Boundary terms in a cluster bound for the Hubbard model with exchange on the frustrated diamond chain at n = 3/2

Spin-½ electrons move on an infinite one-dimensional lattice with sites A, B and C in each cell. Each cell's bonds, with the far end's cell offset in brackets, are of two types:
  α (sides): A–B, A–C, B–A(1), C–A(1), with t = 1, J = 1
  β (short diagonals): B–C, with t = 0.8, J = 0.64
Coordination numbers are 4 for A, and 3 for B and C.

  H = Σ_bonds [−t T_ij + J S_i·S_j] + Σ_sites U d_i,

with T_ij = Σ_σ (c†_iσ c_jσ + h.c.), n_i = n_i↑ + n_i↓, d_i = n_i↑ n_i↓ and S_i the spin at i. Here U = 8. There are n = 3/2 electrons per site, or 9/2 per cell, and e is the ground-state energy per site.

Take the cluster A0 B0 C0 A1 B1 C1, with sites numbered 1 to 6 in that order. Sites are named by position, so B1 is site B of cell 1. Which equalities between the means of equivalent operators raise its lower bound on e most, starting from equal weights?

Bounds are rounded outwards (lower ones down, upper ones up). Gaps and percentages come from the printed numbers.

Averaging a ground state over the lattice's symmetries keeps its energy and gives equivalent terms equal means. The equivalent sites are B ~ C. So if a cluster operator h has the same total coefficient, for each type of term, as one cell of H − μ Σ n_i, then 3e − 4.5μ = ⟨h⟩, which is at least the lowest level λ of h over all sectors of particle number and Sᶻ. Each bound has its own best μ, and a cluster's means refer to a mixture of the lowest states of h with the right density. The cluster has the bonds α 12 13 24 34 45 46, β 23 56. Equal weights give
  h = −(2/3)(T_12 + T_13 + T_24 + T_34 + T_45 + T_46) − 0.4(T_23 + T_56) + 4(d_1 + d_2 + d_3 + d_4 + d_5 + d_6) + (2/3)(S_1·S_2 + S_1·S_3 + S_2·S_4 + S_3·S_4 + S_4·S_5 + S_4·S_6) + 0.32(S_2·S_3 + S_5·S_6) − μ[0.5(n_1 + n_2 + n_3 + n_4 + n_5 + n_6)],
and e ≥ 3.0463 at μ ≈ 8.40. The largest sector has 400 states. Some of the means that should agree are (uncertified)
  d_1 0.573, d_4 0.427;
  d_2 0.586, d_5 0.437;
  T_12 0.770, T_24 0.863, T_45 0.347;
  S_1·S_2 −0.065, S_2·S_4 −0.113, S_4·S_5 −0.049;
  T_23 −0.679, T_56 0.868;
  S_2·S_3 −0.106, S_5·S_6 0.031;
  n_1 1.566, n_4 1.404;
  n_2 1.581, n_5 1.434.

Upper bounds come from trial states. Uncorrelated sites, filled at random so as to minimize just the on-site terms, have energy 4. A Hartree–Fock state in a doubled cell (local spins up to 0.30, a net spin of 0.08 per site, densities that differ by up to 0.36 on equivalent sites) gives e ≤ 3.3452. Matrix-product states of bond dimension 16, 40 and 100 give e ≤ 3.1966, 3.1887 and 3.1873. A gap is the distance from a lower bound to 3.1873, relative to the energy 4 − 3.1873 = 0.8127 gained over the uncorrelated sites.

If operators F and G are equivalent in the lattice, a multiple of F − G may be added to h, and the best one forces ⟨F⟩ = ⟨G⟩. Below, operators are averaged over the permutations generated by (5 6) and (2 3). We write X_ij = Σ_σ (c†_iσ c_jσ + h.c.) n_i,−σ, Y_ij = Σ_σ (c†_iσ c_jσ + h.c.)(n_i,−σ − n_j,−σ)² and S_ij = ½ c†_i σ c_j + h.c. (σ being the Pauli matrices). For the five types of operator whose means disagree most, among simple ones on up to three orbitals, imposing just the most violated relation gives
  n_4 T_56 − n_1 T_23, with mean 2.360: e ≥ 3.0725;
  n_2 T_56 − n_5 T_23, with mean 2.335: e ≥ 3.0721;
  T_56 − T_23, with mean 1.547: e ≥ 3.0706;
  X_56 − X_23, with mean 1.477: e ≥ 3.0701;
  n_2 T_34 − n_5 T_46, with mean 1.039: e ≥ 3.0693.
Each step below makes such trials and keeps the best, reoptimizing all coefficients. An arrow is a translation, and ~ another symmetry.
step | F | G | their sites | ⟨F⟩, ⟨G⟩ before | both after | lower bound | its rise as a share of the starting gap
1 | n_4 T_56 | n_1 T_23 | A1 B1 C1 → A0 B0 C0 | 1.176, −1.184 | −0.442 | 3.0725 | 19%
2 | n_5 n_6 | n_2 n_3 | B1 C1 → B0 C0 | 3.042, 2.033 | 2.430 | 3.0889 | 12%
3 | n_5 T_46 | n_2 T_34 | B1 A1 C1 ~ B0 C0 A1 | 1.260, 1.108 | 1.149 | 3.0915 | 1.8%
4 | n_5 S_2·S_3 | n_2 S_5·S_6 | B1 B0 C0 ~ B0 B1 C1 | −0.152, −0.297 | −0.170 | 3.0941 | 1.8%
5 | Y_45 | Y_12 | A1 B1 → A0 B0 | 0.227, 0.153 | 0.200 | 3.0963 | 1.6%
6 | n_2 S_3·S_4 | n_2 S_1·S_3 | B0 C0 A1 ~ B0 A0 C0 | −0.135, −0.236 | −0.168 | 3.1027 | 4.5%
7 | X_12 | X_42 | A0 B0 ~ A1 B0 | 0.630, 0.553 | 0.563 | 3.1051 | 1.7%
8 | n_2 n_3 n_5 | n_2 n_5 n_6 | B0 C0 B1 ~ B0 B1 C1 | 3.696, 3.635 | 3.717 | 3.1094 | 3.0%
9 | S_1·S_23 | S_4·S_56 | A0 B0 C0 → A1 B1 C1 | −0.088, −0.163 | −0.159 | 3.1111 | 1.2%
10 | n_2 T_56 | n_5 T_23 | B0 B1 C1 ~ B1 B0 C0 | −0.864, −0.925 | −0.814 | 3.1122 | 0.8%
11 | S_2·S_13 | S_5·S_46 | B0 A0 C0 → B1 A1 C1 | 0.175, 0.148 | 0.150 | 3.1140 | 1.3%
12 | Y_56 | Y_23 | B1 C1 → B0 C0 | −0.052, −0.093 | −0.073 | 3.1151 | 0.8%

At step 6 the largest mismatch, 0.121 between S_1·S_23 and S_4·S_56, would have gained 0.0007, against 0.0064 for the one kept. Steps 1, 2, 3, 4, 5, 6, 7, 8, 9, 10, 11 and 12 bring in operators that h did not contain. Rounded to three decimals, the final certificate, at μ = 8.488, adds to h
  0.077(n_4 T_56 − n_1 T_23) + 0.325(n_5 n_6 − n_2 n_3) − 0.003(n_5 T_46 − n_2 T_34) + 0.329(n_5 S_2·S_3 − n_2 S_5·S_6) + 0.373(Y_45 − Y_12) + 0.283(n_2 S_3·S_4 − n_2 S_1·S_3) + 0.419(X_12 − X_42) + 0.279(n_2 n_3 n_5 − n_2 n_5 n_6) + 0.307(S_1·S_23 − S_4·S_56) + 0.065(n_2 T_56 − n_5 T_23) + 0.436(S_2·S_13 − S_5·S_46) + 0.148(Y_56 − Y_23).
With 0, 1, 2, … electrons the lowest levels are about 0.00, −5.98, −12.07, −17.05, −21.35, −25.11, −28.29, −28.843, −28.851, −28.851, −28.851, −28.11, −26.93. The proved minimum gives e ≥ [−28.8508 + 8.488 × 4.5]/3 ≥ 3.1150. A separate certificate, not shown, has less rounded coefficients, and its own minimum over all particle numbers gives 3.1151.

Optimizing the weights of H's terms imposes 10 relations and gives 3.1070. Whole families, with P_ij = c†_i↑ c†_i↓ c_j↓ c_j↑ + h.c. and R_kij = c†_k↑ c†_k↓ (c_i↓ c_j↑ + c_j↓ c_i↑) + h.c., add to that:
family | more relations | lower bound | share of that gap closed
+ S_k·S_ij | 10 | 3.1168 | 12%
+ X_ij | 8 | 3.1147 | 10%
+ n_k S_i·S_j | 10 | 3.1129 | 7.3%
+ d_k S_i·S_j | 10 | 3.1128 | 7.2%
+ n_k n_i n_j | 3 | 3.1110 | 5.0%
+ n_i d_j | 8 | 3.1107 | 4.6%
+ d_i d_j | 3 | 3.1104 | 4.2%
+ R_kij | 10 | 3.1104 | 4.2%
+ n_i n_j | 3 | 3.1102 | 4.0%
+ Y_ij | 3 | 3.1097 | 3.4%
+ d_k T_ij | 10 | 3.1094 | 3.0%
+ n_k T_ij | 10 | 3.1093 | 2.9%
+ P_ij | 3 | 3.1082 | 1.5%
+ the families on up to two orbitals together | 28 | 3.1163 | 12%
+ the families on up to three orbitals together | 91 | 3.1230 | 20%
The first eight families' largest mismatches at the optimized weights are S_1·S_23 −0.075 against S_4·S_56 −0.174; X_14 −0.348 against X_41 −0.379; n_2 S_1·S_3 −0.168 against n_5 S_4·S_6 −0.187; d_2 S_1·S_3 −0.073 against d_5 S_4·S_6 −0.092; n_2 n_3 n_5 3.752 against n_2 n_5 n_6 3.685; n_2 d_3 0.891 against n_5 d_6 0.852; d_2 d_3 0.324 against d_5 d_6 0.286; R_123 0.135 against R_456 0.109.
The last row took 10 s from a warm start, and the twelve chosen relations reach 90% of its gain over their starting point.

The gap 0.0643 of the best bound splits among the terms of H by the difference of their uncertified means:
term | coefficient per site | mean in the bound | in the best trial state | part of the gap
d_i on A | 8/3 | 0.40586 | 0.42939 | 0.0627
d_i on B and C | 16/3 | 0.56277 | 0.54832 | −0.0771
T_ij on α bonds | −4/3 | 0.71607 | 0.67088 | 0.0603
S_i·S_j on α bonds | 4/3 | −0.08989 | −0.07365 | 0.0217
T_ij on β bonds | −4/15 | −0.50626 | −0.53994 | 0.0090
S_i·S_j on β bonds | 16/75 | −0.09873 | −0.15683 | −0.0124
These approximate parts add up to 0.0642.

Result: 3.1230 ≤ e ≤ 3.1873, a gap of 7.9%. The lower bound comes from adding the families on up to three orbitals together, by a separate certificate that is not shown. The best mean-field energy found, 3.3452, is too high by 0.1579 to 0.2222.